Pair creation of bosons on a triangle with a tail

The a are boson annihilation operators. Enclose the lowest eigenvalue E₀ of
  (a) H = 12a₁†a₁ + 12a₂†a₂ + 8a₃†a₃ + 8a₄†a₄ + (a₁a₂ + a₁a₃ + a₂a₃ + 4a₃a₄ + h.c.)
  (b) H = 6a₁†a₁ + 6a₂†a₂ + 6a₃†a₃ + 6a₄†a₄ + (a₁a₂ + a₁a₃ + a₂a₃ − 2a₃a₄ + h.c.)
  (c) H = 8a₁†a₁ + 11a₂†a₂ + 11a₃†a₃ + 11a₄†a₄ + (2a₁a₂ + 3a₁a₃ + 2a₂a₃ + 3a₃a₄ + h.c.)
  (d) H = 8a₁†a₁ + 8a₂†a₂ + 10a₃†a₃ + 8a₄†a₄ + (a₁a₂ + 3a₁a₃ + 3a₂a₃ + a₃a₄ + h.c.)

Bounds are rounded outwards (lower ones down, upper ones up). Percentages come from the rounded numbers as printed.

(a) Write |A|² for A†A, and share each pair term between the squares of its two sites:
  |22a₁ + a₂† + a₃†|² = 2 + 484a₁†a₁ + a₂†a₂ + a₃†a₃ + (22a₁a₂ + 22a₁a₃ + a₃†a₂ + h.c.)
  |a₁† + 22a₂ + a₃†|² = 2 + a₁†a₁ + 484a₂†a₂ + a₃†a₃ + (22a₁a₂ + a₃†a₁ + 22a₂a₃ + h.c.)
  |a₁† + a₂† + 14a₃ + 4a₄†|² = 18 + a₁†a₁ + a₂†a₂ + 196a₃†a₃ + 16a₄†a₄ + (a₂†a₁ + 14a₁a₃ + 4a₄†a₁ + 14a₂a₃ + 4a₄†a₂ + 56a₃a₄ + h.c.)
  |2a₃† + 7a₄|² = 4 + 4a₃†a₃ + 49a₄†a₄ + (14a₃a₄ + h.c.)
Subtracting these from H with weights 1/44, 1/44, 1/28, 1/7 leaves R, where
  308R = −402 + 290a₁†a₁ + 290a₂†a₂ + 118a₃†a₃ + 132a₄†a₄ − (11a₂†a₁ + 7a₃†a₁ + 44a₄†a₁ + 7a₃†a₂ + 44a₄†a₂ + h.c.).
Its quadratic part is diagonally dominant, hence nonnegative, so E₀ ≥ −201/154 ≥ −1.3052.

For an upper bound, take (16 − a₁†a₂† − a₁†a₃† − a₂†a₃† − 4a₃†a₄†)|0⟩. With amplitudes v₀ and vᵢⱼ, pair couplings g and frequencies ω, the energy is 2v₀Σ gᵢⱼvᵢⱼ + Σ (ωᵢ + ωⱼ)vᵢⱼ² over the squared norm. So ⟨H⟩ = [32·(−19) + 24 + 20 + 20 + 16·16]/275 = −288/275 ≤ −1.0472.

Hence −1.3052 ≤ E₀ ≤ −1.0472, a gap of 25% of the trial energy's depth below the vacuum (at 0). Numerically (uncertified) E₀ ≈ −1.2286, so the upper bound has 70% of the slack.

(b) Take
  |10a₁ + a₂† + a₃†|² = 2 + 100a₁†a₁ + a₂†a₂ + a₃†a₃ + (10a₁a₂ + 10a₁a₃ + a₃†a₂ + h.c.)
  |a₁† + 10a₂ + a₃†|² = 2 + a₁†a₁ + 100a₂†a₂ + a₃†a₃ + (10a₁a₂ + a₃†a₁ + 10a₂a₃ + h.c.)
  |a₁† + a₂† + 10a₃ − 2a₄†|² = 6 + a₁†a₁ + a₂†a₂ + 100a₃†a₃ + 4a₄†a₄ + (a₂†a₁ + 10a₁a₃ − 2a₄†a₁ + 10a₂a₃ − 2a₄†a₂ − 20a₃a₄ + h.c.)
  |−a₃† + 5a₄|² = 1 + a₃†a₃ + 25a₄†a₄ − (5a₃a₄ + h.c.)
Subtracting these from H with weights 1/20, 1/20, 1/20, 1/5 leaves R, where
  20R = −14 + 18a₁†a₁ + 18a₂†a₂ + 14a₃†a₃ + 16a₄†a₄ − (a₂†a₁ + a₃†a₁ − 2a₄†a₁ + a₃†a₂ − 2a₄†a₂ + h.c.).
Its quadratic part is diagonally dominant, hence nonnegative, so E₀ ≥ −7/10 = −0.7.

For an upper bound, take (12 − a₁†a₂† − a₁†a₃† − a₂†a₃† + 2a₃†a₄†)|0⟩. So ⟨H⟩ = [24·(−7) + 12 + 12 + 12 + 12·4]/151 = −84/151 ≤ −0.5562.

Hence −0.7 ≤ E₀ ≤ −0.5562, a gap of 26% of the trial energy's depth below the vacuum (at 0). Numerically E₀ ≈ −0.6095, so the lower bound has 63% of the slack.

(c) Take
  |7a₁ + a₂† + a₃†|² = 2 + 49a₁†a₁ + a₂†a₂ + a₃†a₃ + (7a₁a₂ + 7a₁a₃ + a₃†a₂ + h.c.)
  |a₁† + 10a₂ + a₃†|² = 2 + a₁†a₁ + 100a₂†a₂ + a₃†a₃ + (10a₁a₂ + a₃†a₁ + 10a₂a₃ + h.c.)
  |4a₁† + 2a₂† + 20a₃ + 3a₄†|² = 29 + 16a₁†a₁ + 4a₂†a₂ + 400a₃†a₃ + 9a₄†a₄ + (8a₂†a₁ + 80a₁a₃ + 12a₄†a₁ + 40a₂a₃ + 6a₄†a₂ + 60a₃a₄ + h.c.)
  |3a₃† + 20a₄|² = 9 + 9a₃†a₃ + 400a₄†a₄ + (60a₃a₄ + h.c.)
Subtracting these from H with weights 1/7, 1/10, 1/40, 1/40 leaves R, where
  280R = −402 + 140a₁†a₁ + 212a₂†a₂ + 149a₃†a₃ + 217a₄†a₄ − (56a₂†a₁ + 28a₃†a₁ + 84a₄†a₁ + 40a₃†a₂ + 42a₄†a₂ + h.c.).
The quadratic part of 280R is (7/31)|−12a₁ − 6a₂ + 31a₄|² + (4/527)|119a₁ − 80a₂ − 31a₃|² + (20/561)|66a₂ − 25a₃|² + (3941/33)|a₃|², so E₀ ≥ −201/140 ≥ −1.4358.

For an upper bound, take (13 − a₁†a₂† − 2a₁†a₃† − a₂†a₃† − 2a₃†a₄†)|0⟩. So ⟨H⟩ = [26·(−16) + 19 + 19·4 + 22 + 22·4]/179 = −211/179 ≤ −1.1787.

Hence −1.4358 ≤ E₀ ≤ −1.1787, a gap of 22% of the trial energy's depth below the vacuum (at 0). Numerically E₀ ≈ −1.3578, so the upper bound has 70% of the slack.

(d) Take
  |14a₁ + a₂† + 3a₃†|² = 10 + 196a₁†a₁ + a₂†a₂ + 9a₃†a₃ + (14a₁a₂ + 42a₁a₃ + 3a₃†a₂ + h.c.)
  |a₁† + 14a₂ + 3a₃†|² = 10 + a₁†a₁ + 196a₂†a₂ + 9a₃†a₃ + (14a₁a₂ + 3a₃†a₁ + 42a₂a₃ + h.c.)
  |3a₁† + 3a₂† + 18a₃ + a₄†|² = 19 + 9a₁†a₁ + 9a₂†a₂ + 324a₃†a₃ + a₄†a₄ + (9a₂†a₁ + 54a₁a₃ + 3a₄†a₁ + 54a₂a₃ + 3a₄†a₂ + 18a₃a₄ + h.c.)
  |a₃† + 14a₄|² = 1 + a₃†a₃ + 196a₄†a₄ + (14a₃a₄ + h.c.)
Subtracting these from H with weights 1/28, 1/28, 1/36, 1/28 leaves R, where
  252R = −322 + 180a₁†a₁ + 180a₂†a₂ + 81a₃†a₃ + 245a₄†a₄ − (63a₂†a₁ + 27a₃†a₁ + 21a₄†a₁ + 27a₃†a₂ + 21a₄†a₂ + h.c.).
Its quadratic part is diagonally dominant, hence nonnegative, so E₀ ≥ −23/18 ≥ −1.2778.

For an upper bound, take (13 − a₁†a₂† − 2a₁†a₃† − 2a₂†a₃† − a₃†a₄†)|0⟩. So ⟨H⟩ = [26·(−14) + 16 + 18·4 + 18·4 + 18]/179 = −186/179 ≤ −1.0391.

Hence −1.2778 ≤ E₀ ≤ −1.0391, a gap of 23% of the trial energy's depth below the vacuum (at 0). Numerically E₀ ≈ −1.1989, so the upper bound has 67% of the slack.